Ground-state bootstrap of an anharmonic well in a magnetic field

A spinless particle of unit mass and charge moves in ℝ³, with ħ = 1, in a uniform field B = 3 along z. H = ½(p − A)² + V, with A = ½B(−y, x, 0) and
  V = 0.5x² + 0.1x⁴ + 2y² + y⁴ − 0.5z² + z⁴ − 0.5x²z.
Bound the ground energy E₀ on both sides.

Bounds, including those on V and trial energies, are rounded outwards (lower ones down, upper ones up). Widths, growth factors and percentages come from the printed numbers, and keep two significant digits.

Expanded,
  H = 0.5p_x² + 0.5p_y² + 0.5p_z² − 1.5xp_y + 1.5yp_x + 0.1x⁴ + y⁴ + z⁴ − 0.5x²z + 1.625x² + 3.125y² − 0.5z².
Means are averaged over the symmetries (x, y) → (−x, −y); y → −y with complex conjugation. The equations of motion are
  i[H, x] = p_x + 1.5y
  i[H, y] = p_y − 1.5x
  i[H, z] = p_z
  i[H, p_x] = 1.5p_y − 0.4x³ + xz − 3.25x
  i[H, p_y] = −1.5p_x − 4y³ − 6.25y
  i[H, p_z] = −4z³ + 0.5x² + z
and stationarity gives
  O = xy: ⟨xp_y⟩ + ⟨yp_x⟩ − 1.5⟨x²⟩ + 1.5⟨y²⟩ = 0
  O = xp_x: ⟨p_x²⟩ + 1.5⟨xp_y⟩ + 1.5⟨yp_x⟩ − 0.4⟨x⁴⟩ + ⟨x²z⟩ − 3.25⟨x²⟩ = 0
  O = yp_y: ⟨p_y²⟩ − 1.5⟨xp_y⟩ − 1.5⟨yp_x⟩ − 4⟨y⁴⟩ − 6.25⟨y²⟩ = 0
  O = zp_z: ⟨p_z²⟩ − 4⟨z⁴⟩ + 0.5⟨x²z⟩ + ⟨z²⟩ = 0
  O = p_xp_y: −1.5⟨p_x²⟩ + 1.5⟨p_y²⟩ − 0.4⟨x³p_y⟩ − 4⟨y³p_x⟩ + ⟨xzp_y⟩ − 3.25⟨xp_y⟩ − 6.25⟨yp_x⟩ = 0
No operator lowers the ground energy, so ⟨O†[H, O]⟩ ≥ 0:
  O = x − iy: −⟨xp_y⟩ + ⟨yp_x⟩ + 1.5⟨x²⟩ + 1.5⟨y²⟩ + 1 ≥ 0
  O = p_x + ip_y: −1.5⟨p_x²⟩ − 1.5⟨p_y²⟩ + 0.4⟨x³p_y⟩ − 4⟨y³p_x⟩ − ⟨xzp_y⟩ + 3.25⟨xp_y⟩ − 6.25⟨yp_x⟩ + 0.6⟨x²⟩ + 6⟨y²⟩ − 0.5⟨z⟩ + 4.75 ≥ 0
  O = p_x − ip_y: 1.5⟨p_x²⟩ + 1.5⟨p_y²⟩ − 0.4⟨x³p_y⟩ + 4⟨y³p_x⟩ + ⟨xzp_y⟩ − 3.25⟨xp_y⟩ + 6.25⟨yp_x⟩ + 0.6⟨x²⟩ + 6⟨y²⟩ − 0.5⟨z⟩ + 4.75 ≥ 0
  O = p_x − ix: −⟨p_x²⟩ + 1.5⟨xp_y⟩ − 1.5⟨yp_x⟩ − 0.4⟨x⁴⟩ + ⟨x²z⟩ − 2.65⟨x²⟩ − 0.5⟨z⟩ + 2.125 ≥ 0
  O = p_z − iz: −⟨p_z²⟩ − 4⟨z⁴⟩ + 0.5⟨x²z⟩ + 7⟨z²⟩ ≥ 0

The lowest Landau level and V ≥ −0.063, which a sum of squares proves, give E₀ ≥ 1.437. With mixed moments, H equals 2.37 + Σ v†Gv, where the positive pivots of G's Gaussian elimination show that it is a sum of squares:
  v = (ip_z, z², y², x², z, 1), G = [0.5, 0.064, 0, −0.221, 0.559, 0.02; 0.064, 1, 0, 0, 0, −0.567; 0, 0, 1, 0, 0, −0.1675; −0.221, 0, 0, 0.1, −0.25, −0.0275; 0.559, 0, 0, −0.25, 0.634, 0.064; 0.02, −0.567, −0.1675, −0.0275, 0.064, 0.383], pivots ≈ 0.50, 0.99, 1.0, 0.0015, 0.0034, 0.023
    v†Gv = 0.5p_z² + 0.1x⁴ + y⁴ + z⁴ − 0.5x²z − 0.055x² − 0.335y² − 0.5z² − 0.176
  v = (p_y, ip_x, iy, x), G = [0.5, −0.341, −1.3, −0.75; −0.341, 0.5, 0.75, 0.894; −1.3, 0.75, 3.46, 1.75; −0.75, 0.894, 1.75, 1.68], pivots ≈ 0.50, 0.27, 0.010, 0.0058
    v†Gv = 0.5p_x² + 0.5p_y² − 1.5xp_y + 1.5yp_x + 1.68x² + 3.46y² − 2.194
So E₀ ≥ 2.37.

By themselves, squares O†O with O above weight 2 add nothing, since their leading terms can't cancel. They count in the rows that impose both ⟨O†O⟩ ≥ 0 and ⟨O†[H, O]⟩ ≥ 0. The weights are 1 for x, y and z and 2 for each momentum. The table has the least and greatest ⟨H⟩ that the constraints allow, for all O up to a weight, from exactly checked semidefinite duals. The width between them is relative to E₀ − min V ≈ 2.80.

constraints | free moments | lower | upper | width | seconds
squares only | 21 | 2.41 | none | — | 0.02
both, weight 2 | 23 | 2.41 | 3.29 | 0.31 | 0.05
both, weight 3 | 63 | 2.7373 | 2.790 | 0.019 | 0.3
both, weight 4 | 131 | 2.741980 | 2.7432 | 4.4×10⁻⁴ | 4
both, weight 5 | 261 | 2.74200691 | 2.7420097 | 1.0×10⁻⁶ | 62

A trial state with 24 oscillator states a mode gives E₀ ≤ 2.74200701. With constraints left out at weight 4, each bound's distance from the opposite end of the best interval, [2.74200691, 2.74200701], grows by the factor in brackets:

restriction | lower | upper
momenta appear in no product | 2.729 (×480) | 3.23 (×410)
no product of two momenta | 2.74177 (×8.8) | 2.7433 (×1.1)
no O above weight 2 mixes variables | 2.74128 (×27) | 2.7499 (×6.6)
⟨O†[H, O]⟩ ≥ 0 only to weight 3, stationarity kept | 2.7376 (×160) | 2.790 (×40)
⟨O†O⟩ only to weight 3 | 2.7380 (×150) | 2.763 (×18)

With ⟨H⟩ at most the trial state's energy, the constraints bound other means, beside uncertified values.

mean of | certified at weight 4 | an optimum with squares only
L = xp_y − yp_x | [0.10187, 0.10201] | 0.093
x² + y² | [0.49869, 0.49881] | 0.52
x² − y² | [0.18273, 0.18286] | 0.18
(x² + y²)² | [0.52169, 0.52194] | 0.29

The trial states (x + iy)ᵐ exp(−(x² + y²)/4v − z²/1.2) have energies
  m = 0: 0.25/v + 161/300 + 4.75v + 3.3v² ≤ 2.869 at v = 0.2
  m = 1: 0.5/v − 289/300 + 9.5v + 9.9v² ≤ 3.831 at v = 0.19
At B = 0, weight 4 and a trial state put the ground energy in [2.199442, 2.199472], so the diamagnetic shift is in [0.5425349, 0.5425651]. Keeping the zero-field state adds B²⟨x² + y²⟩/8 ≈ 0.714, which is 32% above the shift's upper bound. In other fields, at weight 4:

B | E₀ | ⟨xp_y − yp_x⟩
1.5 | [2.3477, 2.3490] | [0.0613, 0.0616]
4.5 | [3.2875, 3.2887] | [0.1219, 0.1223]
6 | [3.9146, 3.9158] | [0.1308, 0.1312]